# A lower bound from local energies: one Be–C σ bond and one C–N π bond of the molecule N#[C][Be][C]#N

The molecule C₂BeN₂ (SMILES N#[C][Be][C]#N, with its heavy atoms numbered from the left). Bond lengths in Å: Be–C4 1.68; C4–N5 1.15. We keep 4 electrons in 4 atom-centred combinations of RHF/6-31G orbitals, and freeze the other 26. They are 1 = sp(Be→C4), 2 = sp(C4→Be), 3 = p(C4), 4 = p(N5). Only the Coulomb integrals (pp|qq) and the larger exchange integrals (pq|pq) are kept, and the mean field of the others is included in h.

H = Σ h_pq E_pq + ½ Σ (pq|rs) (E_pq E_rs − δ_qr E_ps), where E_pq = a†_p↑ a_q↑ + a†_p↓ a_q↓. It is defined by these rounded integrals, in units of 5 millihartree, with h_pq = h_qp and (pq|rs) = (qp|rs) = (rs|pq). Any others are zero.
h11 = −232, h22 = −408, h33 = −360, h44 = −289, h12 = −74, h34 = −42
(11|11) = 87, (11|22) = 83, (11|33) = 68, (11|44) = 44, (22|22) = 169, (22|33) = 127, (22|44) = 64, (33|33) = 128, (33|44) = 74, (44|44) = 149
(23|23) = 17

Proved bounds are rounded outwards, and the gaps between them come from the printed numbers. Means, estimates and other approximate numbers below are rounded one at a time, so a list of them can miss its exact total in the last digit, and one that shows as zero may just be small. The bounds and gains that are used to compare choices come from unrounded coefficients, so a proof with rounded ones can differ from them. Choices that are combined are tuned again together, so their gains do not simply add.

The aim is to bound the lowest energy E with two up and two down electrons from below, using only a guess at the sizes of the ground state's amplitudes.

## A trial state

For an upper bound use a Gutzwiller state ψ. Start from the determinant with these molecular orbitals, given as unnormalized combinations of orbitals 1 to 4:
two electrons in each of (7, 10, 0, 0) and (0, 0, 19, 20)
Expand it in occupations of the original orbitals, and multiply each term by g_p for every doubly occupied p, with g = (0.85, 0.85, 0.7, 0.7).
Let z1 be the number of electrons in orbital 1 minus one, m1 its up electrons minus its down electrons, and so on. Summing exactly over the determinants of ψ gives, after rounding,
⟨z⟩ ≈ (−0.29, 0.29, −0.03, 0.03)
⟨z²⟩ ≈ (0.48, 0.48, 0.33, 0.33)
The off-diagonal elements of h contribute −218.777 to its energy and the rest of H −813.798, both rounded up, so E ≤ −1032.57.

## One square for each pair of determinants

Choose any positive number u_I for each determinant I. If H connects I and J by the element t, take the vector v = u_J |I⟩ ± u_I |J⟩, with the sign of t. The nonnegative operator |t| v v†/(u_I u_J) has that same element, and has |t| u_J/u_I and |t| u_I/u_J on its diagonal. Subtracting one of these for every such pair leaves a diagonal operator, with the values
e_I = H_II − Σ_J |H_IJ| u_J/u_I, summed over J ≠ I.
So E is at least the lowest of these local energies, which is Barta's inequality. The off-diagonal elements of H are the h_pq, for an electron that moves between p and q, and the exchange integrals (pq|pq), for two opposite spins that change places or a pair that moves. Measure the local energies from −857, the lowest H_II, and write a determinant by what each orbital holds.

Taking every u = 1 gives Gershgorin's bound.

The lowest local energies are those of these determinants, and of any with the same sum:
|02↑↓⟩: 0 − 2·74 − 2·42 = −232
|↑↓↓↑⟩: 11 − 2·74 − 2·42 = −221
|↑↓↑↓⟩: 28 − 2·74 − 2·42 − 17 = −221
So E ≥ −857 − 232 = −1089. The mean local energy, weighted by u², is about −83.31.
That mean is the energy of u itself when the signs are ignored, so no choice of u can give a bound above it.

## Improving the guess

Raising u for a determinant raises its own local energy and lowers its neighbours'. So u should grow where the local energy is lowest. Take u to be a product of factors g^f, like a Jastrow factor, where each f is a simple function of the occupations. These are the families to try:
- each orbital's charge: z1, z2, z3, z4
- Gutzwiller factors: z1², z2², z3², z4²
- spins across the strong hops: m1 m2, m3 m4
- charges across the strong hops: z1 z2, z3 z4
- both ends of a strong hop charged: z1² z2², z3² z4²
- other pairs of charges: z1 z3, z1 z4, z2 z3, z2 z4
- other coupled spins: m2 m3
A family is promising if it accounts for much of the variation in the local energy. So each round shows the share of its variance, weighted by u², that a least-squares fit gains from the family. But the bound depends only on the lowest local energies, so a family helps only if it tells those determinants from their neighbours. The last column is the lowest local energy with that family added, when all the g are tuned to make it highest (computed, not proved). We take the best by that column, for up to four rounds. After each choice we tune the g with a preference for values near 1, round them, and then adjust them in steps of 0.01 to raise the bound. That preference, as well as the rounding, can leave the bound below the value in the table.

## Round 1

| family | share of the variance | lowest local energy |
| --- | --- | --- |
| each orbital's charge | 16% | −221.4 |
| Gutzwiller factors | 15% | −217.2 |
| spins across the strong hops | 46% | −217.2 |
| charges across the strong hops | 31% | −218.3 |
| both ends of a strong hop charged | 0% | −217.2 |
| other pairs of charges | 59% | −232.0 |
| other coupled spins | 5% | −232.0 |

Take Gutzwiller factors. Tuning, rounding and adjusting the g gives
u = 1.02^(z1²) · 1.02^(z2²) · 0.94^(z3²) · 0.94^(z4²)

The lowest local energies are those of these determinants, and of any with the same sum, where the ratios are shown rounded:
|↑↓↓↑⟩: 11 − 148·1.0404 − 84·0.8836 ≈ −217.20
|↑↓↑↓⟩: 28 − 148·1.0404 − 84·0.8836 − 17·1.0000 ≈ −217.20
|0202⟩: 37 − 148·0.961 − 84·1.132 − 17·1.000 ≈ −217.32
So E ≥ −857 − 217.32 = −1074.32. The mean local energy, weighted by u², is about −85.13.

## Round 2

| family | share of the variance | lowest local energy |
| --- | --- | --- |
| each orbital's charge | 16% | −194.6 |
| spins across the strong hops | 40% | −217.2 |
| charges across the strong hops | 41% | −210.4 |
| both ends of a strong hop charged | 14% | −217.2 |
| other pairs of charges | 43% | −201.0 |
| other coupled spins | 8% | −217.2 |

Take each orbital's charge. Tuning, rounding and adjusting the g gives
u = 0.96^(z1²) · 0.96^(z2²) · 0.88^(z3²) · 0.88^(z4²) · 0.87^(z1) · 1.1^(z2) · 0.94^(z3) · 1.11^(z4)

The lowest local energies are those of these determinants, and of any with the same sum, where the ratios are shown rounded:
|↑↓↓↑⟩: 11 − 74·1.1652 − 74·0.7289 − 42·0.9145 − 42·0.6558 ≈ −195.12
|↑↓↑↓⟩: 28 − 74·1.1652 − 74·0.7289 − 42·0.9145 − 42·0.6558 − 17·1.0000 ≈ −195.12
|2020⟩: 160 − 148·1.3719 − 84·1.5249 − 17·1.3694 ≈ −194.41
So E ≥ −857 − 195.12 = −1052.12. The mean local energy, weighted by u², is about −96.60.

## Round 3

| family | share of the variance | lowest local energy |
| --- | --- | --- |
| spins across the strong hops | 46% | −194.6 |
| charges across the strong hops | 50% | −188.9 |
| both ends of a strong hop charged | 19% | −194.6 |
| other pairs of charges | 52% | −180.7 |
| other coupled spins | 10% | −194.6 |

Take other pairs of charges. Tuning, rounding and adjusting the g gives
u = 0.93^(z1²) · 0.92^(z2²) · 0.83^(z3²) · 0.83^(z4²) · 0.86^(z1) · 1.23^(z2) · 0.96^(z3) · 0.99^(z4) · 1.64^(z1 z3) · 1.56^(z1 z4) · 1.56^(z2 z3) · 1.64^(z2 z4)

The lowest local energies are those of these determinants, and of any with the same sum, where the ratios are shown rounded:
|↑↓↓↑⟩: 11 − 74·1.22371 − 74·0.59822 − 42·0.71043 − 42·0.66802 ≈ −181.72
|↑↓↑↓⟩: 28 − 74·1.22371 − 74·0.59822 − 42·0.71043 − 42·0.66802 − 17·1.00000 ≈ −181.72
|2020⟩: 160 − 148·1.51251 − 84·1.35447 − 17·0.22693 ≈ −181.48
So E ≥ −857 − 181.72 = −1038.72. The mean local energy, weighted by u², is about −127.56.

## Round 4

| family | share of the variance | lowest local energy |
| --- | --- | --- |
| spins across the strong hops | 53% | −180.7 |
| charges across the strong hops | 0% | −180.7 |
| both ends of a strong hop charged | 1% | −180.7 |
| other coupled spins | 13% | −180.7 |

None of these beats the previous table's best by more than 2 millihartree, so stop.

## Where the slack is

The bound is about 6.15 below the upper bound. In ψ the squares account for 3.53 of that, and local energies above the lowest for 2.61. Rounding accounts for the remaining 0.01. A perfect u would give about −1033.50 (computed, not proved), which is the lowest energy if every off-diagonal element of H is made negative. That is E itself, to these digits, so the fermions' signs cost nothing here.

## Result

So −1038.72 ≤ E ≤ −1032.57 is proved for this Hamiltonian. The window is 6.15 wide (about 31 millihartree). Diagonalizing in floating point gives E ≈ −1033.50, which isn't part of the proof.

# The same method for one Be–C σ bond and one C–N π bond of the molecule N#[C][Be][C]#N with its Be–C4 bond stretched to 2.40 Å

The molecule C₂BeN₂ (SMILES N#[C][Be][C]#N, with its heavy atoms numbered from the left), with its Be–C4 bond stretched from 1.68 to 2.40 Å. Bond lengths in Å: C4–N5 1.15. We keep 4 electrons in 4 atom-centred combinations of RHF/6-31G orbitals, and freeze the other 26. They are 1 = sp(Be→C4), 2 = sp(C4→Be), 3 = p(C4), 4 = p(N5). Only the Coulomb integrals (pp|qq) and the larger exchange integrals (pq|pq) are kept, and the mean field of the others is included in h.

H = Σ h_pq E_pq + ½ Σ (pq|rs) (E_pq E_rs − δ_qr E_ps), where E_pq = a†_p↑ a_q↑ + a†_p↓ a_q↓. It is defined by these rounded integrals, in units of 5 millihartree, with h_pq = h_qp and (pq|rs) = (qp|rs) = (rs|pq). Any others are zero.
h11 = −224, h22 = −382, h33 = −332, h44 = −278, h12 = −32, h34 = −40
(11|11) = 89, (11|22) = 66, (11|33) = 55, (11|44) = 36, (22|22) = 147, (22|33) = 119, (22|44) = 62, (33|33) = 126, (33|44) = 74, (44|44) = 150
(23|23) = 17

The aim is to bound the lowest energy E with two up and two down electrons from below, using only a guess at the sizes of the ground state's amplitudes.

## A trial state

For an upper bound use a Gutzwiller state ψ. Start from the determinant with these molecular orbitals, given as unnormalized combinations of orbitals 1 to 4:
two electrons in each of (3, 5, 0, 0) and (0, 0, 9, 10)
Expand it in occupations of the original orbitals, and multiply each term by g_p for every doubly occupied p, with g = (0.7, 0.7, 0.7, 0.7).
Summing exactly over the determinants of ψ gives, after rounding,
⟨z⟩ ≈ (−0.33, 0.33, −0.07, 0.07)
⟨z²⟩ ≈ (0.43, 0.43, 0.33, 0.33)
The off-diagonal elements of h contribute −132.446 to its energy and the rest of H −785.236, both rounded up, so E ≤ −917.68.

## One square for each pair of determinants

The off-diagonal elements of H are the h_pq, for an electron that moves between p and q, and the exchange integrals (pq|pq), for two opposite spins that change places or a pair that moves. Measure the local energies from −827, the lowest H_II, and write a determinant by what each orbital holds.

Taking every u = 1 gives Gershgorin's bound.

The lowest local energies are those of these determinants, and of any with the same sum:
|↑↓↓↑⟩: 6 − 2·40 − 2·32 = −138
|02↑↓⟩: 19 − 2·40 − 2·32 = −125
|↑↓↑↓⟩: 23 − 2·40 − 2·32 − 17 = −138
So E ≥ −827 − 138 = −965. The mean local energy, weighted by u², is about −26.89.

## Improving the guess

Take u to be a product of factors g^f, like a Jastrow factor, where each f is a simple function of the occupations. These are the families to try:
- each orbital's charge: z1, z2, z3, z4
- Gutzwiller factors: z1², z2², z3², z4²
- spins across the strong hops: m1 m2, m3 m4
- charges across the strong hops: z1 z2, z3 z4
- both ends of a strong hop charged: z1² z2², z3² z4²
- other pairs of charges: z1 z3, z1 z4, z2 z3, z2 z4
- other coupled spins: m2 m3
The last column is the lowest local energy with that family added, when all the g are tuned to make it highest (computed, not proved).

## Round 1

| family | share of the variance | lowest local energy |
| --- | --- | --- |
| each orbital's charge | 18% | −138.0 |
| Gutzwiller factors | 30% | −124.2 |
| spins across the strong hops | 38% | −124.2 |
| charges across the strong hops | 18% | −127.0 |
| both ends of a strong hop charged | 3% | −124.2 |
| other pairs of charges | 58% | −138.0 |
| other coupled spins | 4% | −138.0 |

Take Gutzwiller factors. Tuning, rounding and adjusting the g gives
u = 0.95^(z1²) · 0.95^(z2²) · 0.95^(z3²) · 0.95^(z4²)

The lowest local energies are those of these determinants, and of any with the same sum, where the ratios are shown rounded:
|02↑↓⟩: 19 − 80·0.9025 − 64·1.1080 ≈ −124.11
|↑↓↑↓⟩: 23 − 144·0.9025 − 17·1.0000 ≈ −123.96
|0202⟩: 52 − 144·1.10803 − 17·1.00000 ≈ −124.56
So E ≥ −827 − 124.56 = −951.56. The mean local energy, weighted by u², is about −30.64.

## Round 2

| family | share of the variance | lowest local energy |
| --- | --- | --- |
| each orbital's charge | 19% | −108.2 |
| spins across the strong hops | 29% | −124.2 |
| charges across the strong hops | 32% | −117.5 |
| both ends of a strong hop charged | 11% | −124.2 |
| other pairs of charges | 37% | −107.1 |
| other coupled spins | 5% | −124.2 |

Take other pairs of charges. Tuning, rounding and adjusting the g gives
u = 0.96^(z1²) · 0.95^(z2²) · 0.83^(z3²) · 0.83^(z4²) · 1.7^(z1 z3) · 1.56^(z1 z4) · 1.56^(z2 z3) · 1.7^(z2 z4)

The lowest local energies are those of these determinants, and of any with the same sum, where the ratios are shown rounded:
|↑↓↓↑⟩: 6 − 64·0.9120 − 80·0.6889 ≈ −107.48
|↑↓↑↓⟩: 23 − 64·0.9120 − 80·0.6889 − 17·1.0000 ≈ −107.48
|0220⟩: 114 − 80·1.7238 − 64·1.3021 ≈ −107.24
So E ≥ −827 − 107.48 = −934.48. The mean local energy, weighted by u², is about −54.34.

## Round 3

| family | share of the variance | lowest local energy |
| --- | --- | --- |
| each orbital's charge | 29% | −96.6 |
| spins across the strong hops | 36% | −107.1 |
| charges across the strong hops | 0% | −107.1 |
| both ends of a strong hop charged | 1% | −107.1 |
| other coupled spins | 8% | −107.1 |

Take each orbital's charge. Tuning, rounding and adjusting the g gives
u = 0.82^(z1²) · 0.82^(z2²) · 0.83^(z3²) · 0.83^(z4²) · 1.59^(z1 z3) · 1.48^(z1 z4) · 1.48^(z2 z3) · 1.59^(z2 z4) · 0.86^(z1) · 1.37^(z2) · 0.9^(z3) · 0.95^(z4)

The lowest local energies are those of these determinants, and of any with the same sum, where the ratios are shown rounded:
|↑↓↓↑⟩: 6 − 32·1.071 − 40·0.727 − 40·0.653 − 32·0.422 ≈ −96.98
|02↑↓⟩: 19 − 64·0.934 − 40·0.839 − 40·0.565 ≈ −96.94
|↑↓↑↓⟩: 23 − 32·1.071 − 40·0.727 − 40·0.653 − 17·1.000 − 32·0.422 ≈ −96.98
So E ≥ −827 − 96.98 = −923.98. The mean local energy, weighted by u², is about −62.76.

## Round 4

| family | share of the variance | lowest local energy |
| --- | --- | --- |
| spins across the strong hops | 45% | −96.6 |
| charges across the strong hops | 0% | −96.6 |
| both ends of a strong hop charged | 1% | −96.6 |
| other coupled spins | 10% | −96.6 |

None of these beats the previous table's best by more than 2 millihartree, so stop.

## Where the slack is

The bound is about 6.30 below the upper bound. In ψ the squares account for 3.91 of that, and local energies above the lowest for 2.39. A perfect u would give about −918.95 (computed, not proved), which is the lowest energy if every off-diagonal element of H is made negative. That is E itself, to these digits, so the fermions' signs cost nothing here.

## Result

So −923.98 ≤ E ≤ −917.68 is proved for this Hamiltonian. The window is 6.30 wide (about 32 millihartree). Diagonalizing in floating point gives E ≈ −918.95, which isn't part of the proof.

# The same method for one Be–C σ bond and one C–N π bond of the molecule N#[C][Be][C]#N with its Be–C4 bond stretched to 4.30 Å

The molecule C₂BeN₂ (SMILES N#[C][Be][C]#N, with its heavy atoms numbered from the left), with its Be–C4 bond stretched from 1.68 to 4.30 Å. Bond lengths in Å: C4–N5 1.15. We keep 4 electrons in 4 atom-centred combinations of RHF/6-31G orbitals, and freeze the other 26. They are 1 = sp(Be→C4), 2 = sp(C4→Be), 3 = p(C4), 4 = p(N5). Only the Coulomb integrals (pp|qq) and the larger exchange integrals (pq|pq) are kept, and the mean field of the others is included in h.

H = Σ h_pq E_pq + ½ Σ (pq|rs) (E_pq E_rs − δ_qr E_ps), where E_pq = a†_p↑ a_q↑ + a†_p↓ a_q↓. It is defined by these rounded integrals, in units of 5 millihartree, with h_pq = h_qp and (pq|rs) = (qp|rs) = (rs|pq). Any others are zero.
h11 = −160, h22 = −347, h33 = −308, h44 = −265, h12 = −7, h34 = −40
(11|11) = 84, (11|22) = 36, (11|33) = 31, (11|44) = 25, (22|22) = 127, (22|33) = 110, (22|44) = 60, (33|33) = 125, (33|44) = 74, (44|44) = 149
(23|23) = 17

The aim is to bound the lowest energy E with two up and two down electrons from below, using only a guess at the sizes of the ground state's amplitudes.

## A trial state

For an upper bound use a Gutzwiller state ψ. Start from the determinant with these molecular orbitals, given as unnormalized combinations of orbitals 1 to 4:
two electrons in each of (2, 5, 0, 0) and (0, 0, 1, 1)
Expand it in occupations of the original orbitals, and multiply each term by g_p for every doubly occupied p, with g = (0.3, 0.3, 0.7, 0.7).
Summing exactly over the determinants of ψ gives, after rounding,
⟨z⟩ ≈ (−0.21, 0.21, 0.00, 0.00)
⟨z²⟩ ≈ (0.22, 0.22, 0.33, 0.33)
The off-diagonal elements of h contribute −84.62 to its energy and the rest of H −728.98, both rounded up, so E ≤ −813.60.

## One square for each pair of determinants

The off-diagonal elements of H are the h_pq, for an electron that moves between p and q, and the exchange integrals (pq|pq), for two opposite spins that change places or a pair that moves. Measure the local energies from −775, the lowest H_II, and write a determinant by what each orbital holds.

Taking every u = 1 gives Gershgorin's bound.

The lowest local energies are those of these determinants, and of any with the same sum:
|↑20↓⟩: 0 − 40 − 17 − 7 = −64
|↑↓↓↑⟩: 14 − 2·40 − 2·7 = −80
|↑↓↑↓⟩: 31 − 2·40 − 17 − 2·7 = −80
So E ≥ −775 − 80 = −855. The mean local energy, weighted by u², is about 20.36.

## Improving the guess

Take u to be a product of factors g^f, like a Jastrow factor, where each f is a simple function of the occupations. These are the families to try:
- each orbital's charge: z1, z2, z3, z4
- Gutzwiller factors: z1², z2², z3², z4²
- spins across the strong hops: m3 m4
- charges across the strong hops: z3 z4
- both ends of a strong hop charged: z3² z4²
- other pairs of charges: z1 z2, z1 z3, z2 z3, z2 z4
- other coupled spins: m1 m2, m2 m3
The last column is the lowest local energy with that family added, when all the g are tuned to make it highest (computed, not proved).

## Round 1

| family | share of the variance | lowest local energy |
| --- | --- | --- |
| each orbital's charge | 34% | −80.0 |
| Gutzwiller factors | 39% | −63.7 |
| spins across the strong hops | 16% | −64.0 |
| charges across the strong hops | 4% | −66.9 |
| both ends of a strong hop charged | 6% | −64.0 |
| other pairs of charges | 29% | −73.6 |
| other coupled spins | 18% | −70.0 |

Take Gutzwiller factors. Tuning, rounding and adjusting the g gives
u = 0.89^(z1²) · 0.92^(z2²) · 0.91^(z3²) · 0.91^(z4²)

The lowest local energies are those of these determinants, and of any with the same sum, where the ratios are shown rounded:
|↑20↓⟩: 0 − 57·1.0000 − 7·0.9674 ≈ −63.77
|↑↓↓↑⟩: 14 − 80·0.828 − 14·0.819 ≈ −63.71
|↑↓↑↓⟩: 31 − 80·0.828 − 17·1.000 − 14·0.819 ≈ −63.71
So E ≥ −775 − 63.78 = −838.78. The mean local energy, weighted by u², is about 12.32.

## Round 2

| family | share of the variance | lowest local energy |
| --- | --- | --- |
| each orbital's charge | 35% | −52.7 |
| spins across the strong hops | 14% | −63.7 |
| charges across the strong hops | 14% | −57.8 |
| both ends of a strong hop charged | 6% | −63.7 |
| other pairs of charges | 20% | −49.1 |
| other coupled spins | 14% | −59.8 |

Take other pairs of charges. Tuning, rounding and adjusting the g gives
u = 0.59^(z1²) · 0.69^(z2²) · 1.05^(z3²) · 0.65^(z4²) · 0.65^(z1 z2) · 1.25^(z1 z3) · 1.5^(z2 z3) · 1.48^(z2 z4)

The lowest local energies are those of these determinants, and of any with the same sum, where the ratios are shown rounded:
|↑20↓⟩: 0 − 40·0.6274 − 17·1.0000 − 7·1.0261 ≈ −49.28
|↑↓↓↑⟩: 14 − 80·0.6825 − 14·0.6263 ≈ −49.37
|↑↓↑↓⟩: 31 − 80·0.6825 − 17·1.0000 − 14·0.6263 ≈ −49.37
So E ≥ −775 − 49.37 = −824.37. The mean local energy, weighted by u², is about −9.38.

## Round 3

| family | share of the variance | lowest local energy |
| --- | --- | --- |
| each orbital's charge | 40% | −45.8 |
| spins across the strong hops | 19% | −49.1 |
| charges across the strong hops | 0% | −49.1 |
| both ends of a strong hop charged | 1% | −49.1 |
| other coupled spins | 19% | −45.8 |

Take each orbital's charge. Tuning, rounding and adjusting the g gives
u = 0.55^(z1²) · 0.59^(z2²) · 0.85^(z3²) · 0.78^(z4²) · 1.27^(z1 z3) · 1.3^(z2 z3) · 1.3^(z2 z4) · 0.74^(z1) · 1.94^(z2) · 0.87^(z3) · 0.84^(z4)

The lowest local energies are those of these determinants, and of any with the same sum, where the ratios are shown rounded:
|↑↓↓↑⟩: 14 − 40·0.6867 − 40·0.6401 − 7·0.8507 − 7·0.1238 ≈ −45.89
|↑↓↑↓⟩: 31 − 40·0.6867 − 40·0.6401 − 17·1.0000 − 7·0.8507 − 7·0.1238 ≈ −45.89
|0220⟩: 123 − 80·1.85 − 14·1.49 ≈ −45.86
So E ≥ −775 − 45.9 = −820.9. The mean local energy, weighted by u², is about −21.68.

## Round 4

| family | share of the variance | lowest local energy |
| --- | --- | --- |
| spins across the strong hops | 30% | −45.8 |
| charges across the strong hops | 0% | −45.8 |
| both ends of a strong hop charged | 1% | −45.8 |
| other coupled spins | 30% | −41.6 |

Take other coupled spins. Tuning, rounding and adjusting the g gives
u = 0.78^(z1²) · 0.79^(z2²) · 0.86^(z3²) · 0.79^(z4²) · 0.88^(z1 z2) · 1.2^(z1 z3) · 1.15^(z2 z3) · 1.24^(z2 z4) · 0.72^(z1) · 1.91^(z2) · 0.87^(z3) · 0.83^(z4) · 0.5^(m1 m2) · 1.11^(m2 m3)

The lowest local energies are those of these determinants, and of any with the same sum, where the ratios are shown rounded:
|↑20↓⟩: 0 − 40·0.893 − 17·0.207 − 7·0.357 ≈ −41.74
|↑↓↑↓⟩: 31 − 40·0.79048 − 40·0.71946 − 7·1.03094 − 17·0.25000 − 7·0.14650 ≈ −41.89
|0220⟩: 123 − 80·1.817 − 14·1.393 ≈ −41.86
So E ≥ −775 − 41.89 = −816.89. The mean local energy, weighted by u², is about −32.15.

## Where the slack is

The bound is about 3.29 below the upper bound. In ψ the squares account for 2.31 of that, and local energies above the lowest for 0.97. Rounding accounts for the remaining 0.01. A perfect u would give about −815.74 (computed, not proved), which is the lowest energy if every off-diagonal element of H is made negative. That is E itself, to these digits, so the fermions' signs cost nothing here.

## Result

So −816.89 ≤ E ≤ −813.60 is proved for this Hamiltonian. The window is 3.29 wide (about 16 millihartree). Diagonalizing in floating point gives E ≈ −815.74, which isn't part of the proof.